Density-matrix bounds for H₂NAl as the orbital space grows

The model geometry is planar C2v, with these bond lengths in Å: Al–N 1.80; each N–H 1.02. Angle: H1–N–H2 108°. H(M) is the Coulomb Hamiltonian of 10 electrons in the 5 highest filled orbitals of restricted Hartree–Fock/cc-pVDZ and the first M − 5 of their MP2 natural virtual orbitals, with 6 inner orbitals (4 a₁, 1 b₁, 1 b₂) kept full. This finite model is defined by its integrals in double precision, and its lower bounds say nothing about the continuum.

Orbitals (C2v labels; main atomic weights; outer means beyond the valence shells):
1 (a₁): σ(Al–N, N–H); N 2s 64%, H 1s 26%
2 (b₂): σ(N–H); N 2p 60%, H 1s 38%
3 (a₁): σ(Al–N); N 2p 64%, Al 3s 18%
4 (b₁): N 2pπ
5 (a₁): on Al; Al 3s 66%, Al 3p 24%
6 (b₁): π*(Al–N); Al 3p 67%, N 2p 12%, non-valence 21%
7 (a₁): σ*(Al–N); Al 3p 34%, N 2p 24%, H 1s 18%, non-valence 14%
8 (b₂): σ*(N–H); H 1s 38%, N 2p 32%
9 (b₂): mixed; Al 3p 65%, H 1s 21%
10 (a₁): σ*(Al–N, N–H); H 1s 39%, N 2s 30%
11 (b₁): outer

E(M) is its lowest singlet eigenvalue, in millihartree (mEh) from the Hartree–Fock determinant Φ, at −297.5439 hartree. How tight are the lower bounds at M = 6, 8, 9, 10 and 11, and does a bound for one space hold in the next?

Energy bounds are rounded outwards (lower ones down, upper ones up), and the tabulated MP2, CCSD and CCSD(T) energies towards E. The gaps and percentages that follow come from the printed numbers, and are rounded up where marked ≤.

⟨H⟩ is linear in the one- and two-electron density matrices (the moments), so its minimum under conditions that every state obeys is a lower bound, here certified in interval arithmetic. The minimizing moments are called the optimum. With annihilators a, occupations n = a†a and their total N, ⟨B†B⟩ ≥ 0 for any linear combination B of monomials aa (D), a†a† (Q) or a†a (G). For aaa (T1) or a†aa (T2), the three-electron terms cancel in ⟨B†B + BB†⟩ ≥ 0. The moments are spin-invariant, and obey the sum rules ⟨X(N − 10)⟩ = ⟨XS_z⟩ = 0 for X = 1 or a†a.

The MP2 occupations of orbitals 6 to 11 are 0.032, 0.023, 0.023, 0.018, 0.017, 0.011. Full CI gives the trial states Ψ, which are numerically exact.
M | determinants | totally symmetric singlet functions | distinct moments | E ≤
6 | C(6,5)² = 36 | 10 | 135 | −12.0387
8 | C(8,5)² = 3,136 | 328 | 352 | −60.9854
9 | C(9,5)² = 15,876 | 1,408 | 534 | −79.648
10 | C(10,5)² = 63,504 | 5,072 | 821 | −115.794
11 | C(11,5)² = 213,444 | 15,548 | 1,111 | −134.10

Lower bounds, each with its gap over the correlation energy −E(M) and its seconds (– was not run):
M | DQ | DQG | DQG+T1 | DQG+T1+T2
6 | −12.0388 (≤ 0.00084%, 0.02) | −12.0388 (≤ 0.00084%, 0.05) | −12.0388 (≤ 0.00084%, 0.09) | −12.0388 (≤ 0.00084%, 0.3)
8 | −337 (453%, 0.06) | −63.52 (4.2%, 0.1) | −62.713 (2.8%, 0.3) | −61.1320 (0.24%, 2.4)
9 | −628 (688%, 0.1) | −89.33 (12%, 0.3) | −83.05 (4.3%, 0.7) | −79.914 (0.33%, 5.3)
10 | −1543 (1233%, 0.4) | −139.5 (20%, 0.7) | −123.57 (6.7%, 1.4) | −116.346 (0.48%, 12)
11 | −2091 (1459%, 0.6) | −159.9 (19%, 0.9) | −143.99 (7.4%, 3.1) | –
At M = 6 there are only two holes, for which Q is exact.

At M = 8 (moments are uncertified), the DQG optimum violates T1, for example on orbitals 2 [σ(N–H)], 3 [σ(Al–N)] and 8 [σ*(N–H)]. For B = a₈↑a₃↑a₂↑ (braces are anticommutators), {B†, B} = n₂↑n₃↑n₈↑ + (1−n₂↑)(1−n₃↑)(1−n₈↑) = 1 − n₂↑ − n₃↑ − n₈↑ + n₂↑n₃↑ + n₂↑n₈↑ + n₃↑n₈↑ has the mean 0.0006 in Ψ, but −0.0003 in that optimum. Alone, this inequality gains next to nothing.

At M = 8, the DQG optimum violates T2, for example on orbitals 2 [σ(N–H)], 3 [σ(Al–N)], 7 [σ*(Al–N)] and 8 [σ*(N–H)]. Take B₁ = a†₈↓a₈↑a₃↓ and B₂ = a†₇↑a₈↑a₂↑.
rounded mean of | Ψ | DQG
{B₁†, B₁} = n₃↓n₈↑(1−n₈↓) + (1−n₃↓)(1−n₈↑)n₈↓ = n₈↓ + n₃↓n₈↑ − n₃↓n₈↓ − n₈↑n₈↓ | 0.00402 | 0.00282
{B₂†, B₂} = n₂↑(1−n₇↑)n₈↑ + (1−n₂↑)n₇↑(1−n₈↑) | 0.00119 | −0.00011
{B₁†, B₂} = −[n₈↑ + (1−n₈↑)]a†₃↓a†₇↑a₈↓a₂↑ = −a†₃↓a†₇↑a₈↓a₂↑ | −0.00048 | −0.00099
The last column's −0.00011 for B₂ is already impossible, and the cross term makes it worse. For B = B₁ + 2B₂, ⟨B†B + BB†⟩ = 0.00282 − 4×0.00011 − 4×0.00099 = −0.00158, against 0.00686 in Ψ. Alone, this 2×2 block gains next to nothing.

At M = 9, the DQG optimum violates T1, for example on orbitals 5 [on Al], 6 [π*(Al–N)], 8 [σ*(N–H)] and 9 [mixed]. Take B₁ = a₈↑a₆↓a₅↑ and B₂ = a₉↑a₆↓a₅↑.
rounded mean of | Ψ | DQG
{B₁†, B₁} = n₅↑n₆↓n₈↑ + (1−n₅↑)(1−n₆↓)(1−n₈↑) = 1 − n₅↑ − n₆↓ − n₈↑ + n₅↑n₆↓ + n₅↑n₈↑ + n₆↓n₈↑ | 0.0240 | 0.0168
{B₂†, B₂} = n₅↑n₆↓n₉↑ + (1−n₅↑)(1−n₆↓)(1−n₉↑) | 0.0079 | 0.0058
{B₁†, B₂} = [n₅↑n₆↓ − (1−n₅↑)(1−n₆↓)]a†₈↑a₉↑ = −(1 − n₅↑ − n₆↓)a†₈↑a₉↑ | 0.0115 | 0.0122
In the last column the cross term's size exceeds the Cauchy–Schwarz limit √(0.0168×0.0058) = 0.0099. For B = B₁ − 2B₂, ⟨B†B + BB†⟩ = 0.0168 + 4×0.0058 − 4×0.0122 = −0.0088, against 0.0096 in Ψ. Alone, this 2×2 block gives E ≥ −89.24, closing 0.9% of the gap.

At M = 9, the DQG optimum violates T2, for example on orbitals 4 [N 2pπ], 5 [on Al] and 6 [π*(Al–N)]. Take B₁ = a†₆↓a₅↓a₄↑ and B₂ = a†₅↑a₆↑a₄↑.
rounded mean of | Ψ | DQG
{B₁†, B₁} = n₄↑n₅↓(1−n₆↓) + (1−n₄↑)(1−n₅↓)n₆↓ = n₆↓ + n₄↑n₅↓ − n₄↑n₆↓ − n₅↓n₆↓ | 0.9513 | 0.9607
{B₂†, B₂} = n₄↑(1−n₅↑)n₆↑ + (1−n₄↑)n₅↑(1−n₆↑) | 0.0012 | −0.0005
{B₁†, B₂} = [n₄↑ + (1−n₄↑)]a†₅↑a†₅↓a₆↓a₆↑ = a†₅↑a†₅↓a₆↓a₆↑ | −0.0249 | −0.0575
The last column's −0.0005 for B₂ is already impossible, and the cross term makes it worse. For B = B₁ + 10B₂, ⟨B†B + BB†⟩ = 0.9607 − 100×0.0005 − 20×0.0575 = −0.2393, against 0.5733 in Ψ. Alone, this 2×2 block gives E ≥ −89.17, closing 1.7% of the gap.

The best bounds enclose the fall in E at each step. The last two columns name the first trial state that lies below the smaller space's lower bound.
step | at least | at most | undercuts DQG | undercuts DQ
6 → 8 | −12.0388 − (−60.9854) = 48.9466 | −12.0387 − (−61.1320) = 49.0933 | M = 8 | M = 8
8 → 9 | −61.1320 − (−79.648) = 18.516 | −60.9854 − (−79.914) = 18.9286 | M = 9 | none here
9 → 10 | −79.914 − (−115.794) = 35.88 | −79.648 − (−116.346) = 36.698 | M = 10 | none here
10 → 11 | −116.346 − (−134.10) = 17.754 | −115.794 − (−143.99) = 28.196 | none here | none here
So a bound does not carry over: the best one for M = 6, 8, 9 or 10 is provably false in the next space.

Floating-point approximations, and the side of E(M) on which the bounds put them:
M | MP2 | CCSD | CCSD(T)
6 | −8.5 above | −12.0388 undecided | −12.0388 undecided
8 | −56.9 above | −60.51 above | −60.78 above
9 | −67.4 above | −78.98 above | −79.38 above
10 | −100.0 above | −114.63 above | −115.32 above
11 | −113.6 above | −132.74 above | −133.52 above
With all 31 virtual orbitals, MP2 gives −224.1.